Is there a gap in a chain of 3 species with biased exchange?

Each site of an infinite chain has the states |0⟩, |1⟩, |2⟩, and H = Σhᵢ, where hᵢ acts on 2 consecutive sites as P₁ + 3P₂ + 2P₃, with orthogonal projectors on
P₁: |01⟩ − 2|10⟩
P₂: |02⟩ − 3|20⟩
P₃: 2|12⟩ − 3|21⟩
Bound Δ, the infimum of the positive spectrum over all finite defects and domain walls between zero-energy states.

All bounds are rounded outwards (lower ones down, upper ones up). The percentage after “at least” comes from the printed bounds, and is rounded down.

The moves conserve the counts N(1) and N(2). Up to period 3, the repeating patterns on which no term acts are 0, 1 and 2.

Upper bounds. H maps a finite defect in such patterns only to other shapes and positions of it, and any positive level among these is at least Δ (z is the Bloch phase per step, tried at ±1). A search of hundreds of defects for low levels gave these examples:
- …000 2 000… only hops, in steps of 1. On it 10H = 30 − 9z − 9z⁻¹. At z = 1 this is 6/5.
- …000 1 000… only hops, in steps of 1. On it 5H = 5 − 2z − 2z⁻¹. At z = 1 this is 1/5.
- …111 2 111… only hops, in steps of 1. On it 13H = 26 − 12z − 12z⁻¹. At z = 1 this is 2/13.

On 3 sites, h₁+h₂ splits the strings on which it acts into connected classes:
001 010 100 (and 1 more with this spectrum): [[1,−2,0], [−2,5,−2], [0,−2,4]]/5, eigenvalues 0, 3/5, 7/5
002 020 200 (and 1 more with this spectrum): [[3,−9,0], [−9,30,−9], [0,−9,27]]/10, eigenvalues 0, 21/10, 39/10
012 021 102 120 201 210: [[106,−120,−52,0,0,0], [−120,219,0,0,−117,0], [−52,0,143,−117,0,0], [0,0,−117,431,0,−120], [0,−117,0,0,377,−52], [0,0,0,−120,−52,284]]/130, eigenvalues 0, 0.803, 1.55, 2.09, 3.46, …
112 121 211 (and 1 more with this spectrum): [[8,−12,0], [−12,26,−12], [0,−12,18]]/13, eigenvalues 0, 14/13, 38/13

Lower bounds. Let εₘ be the least nonzero level of m consecutive terms with open ends. Terms more than 1 apart commute, so their products are ≥ 0, and ‖h‖ ≤ 3. Squaring the block and adding its translates, as Knabe did, then gives Δ ≥ (mεₘ − 3)/(m − 1), which no length below makes positive. A semidefinite program also finds a γ for which H² − γH splits into positive m-term pieces and positive distant products, so Δ ≥ γ.
m | largest matrix | εₘ ≥ | in the class of | unknowns in the program | γ | seconds
2 | 6 | 3/5 | 001 | 3 | 0.153846 | 0.02
3 | 12 | 0.4343 | 0001 | – | not run | <0.01
4 | 30 | 0.3527 | 00001 | – | not run | 0.01
5 | 90 | 0.3071 | 000001 | – | not run | 0.04
6 | 210 | 0.2792 | 0000001 | – | not run | 0.1

A short certificate, checked exactly, is M = {h₁,h₂} + ΣᵢΣ_P aᵢ(P) g(P) Pᵢ ≥ 0, where h = Σg(P) P:
projector | g | a₁, a₂ | g − Σa
P₁ | 1 | 1/2, 9/26 | 2/13
P₂ | 3 | 3/2, 35/26 | 2/13
P₃ | 2 | 12/13, 12/13 | 2/13
The anticommutators have total weight 1 at distance 1, as in H², and farther terms commute and have products ≥ 0. So the translates of M add up to at most H² − (2/13)H, and Δ ≥ 2/13. On each class of connected states on which a term acts, M is
001 010 100 (and 1 more with this spectrum): [[45,−142,104], [−142,453,−338], [104,−338,260]]/650, characteristic polynomial x(32500x² − 37900x + 357), eigenvalues 0, 0.00950, 1.16
002 020 200 (and 1 more with this spectrum): [[525,−1926,1053], [−1926,7416,−4914], [1053,−4914,5265]]/1300, eigenvalues 0, 1.09, 9.07
012 021 102 120 201 210: eigenvalues 0, 0.136, 0.489, 2.28, 7.11, …
112 121 211 (and 1 more with this spectrum): [[96,−240,144], [−240,600,−360], [144,−360,216]]/169, eigenvalues 0 (×2), 912/169

The certificate meets the last defect's level, so Δ = 2/13 exactly. The level ε₆ exceeds Δ by at least 81%.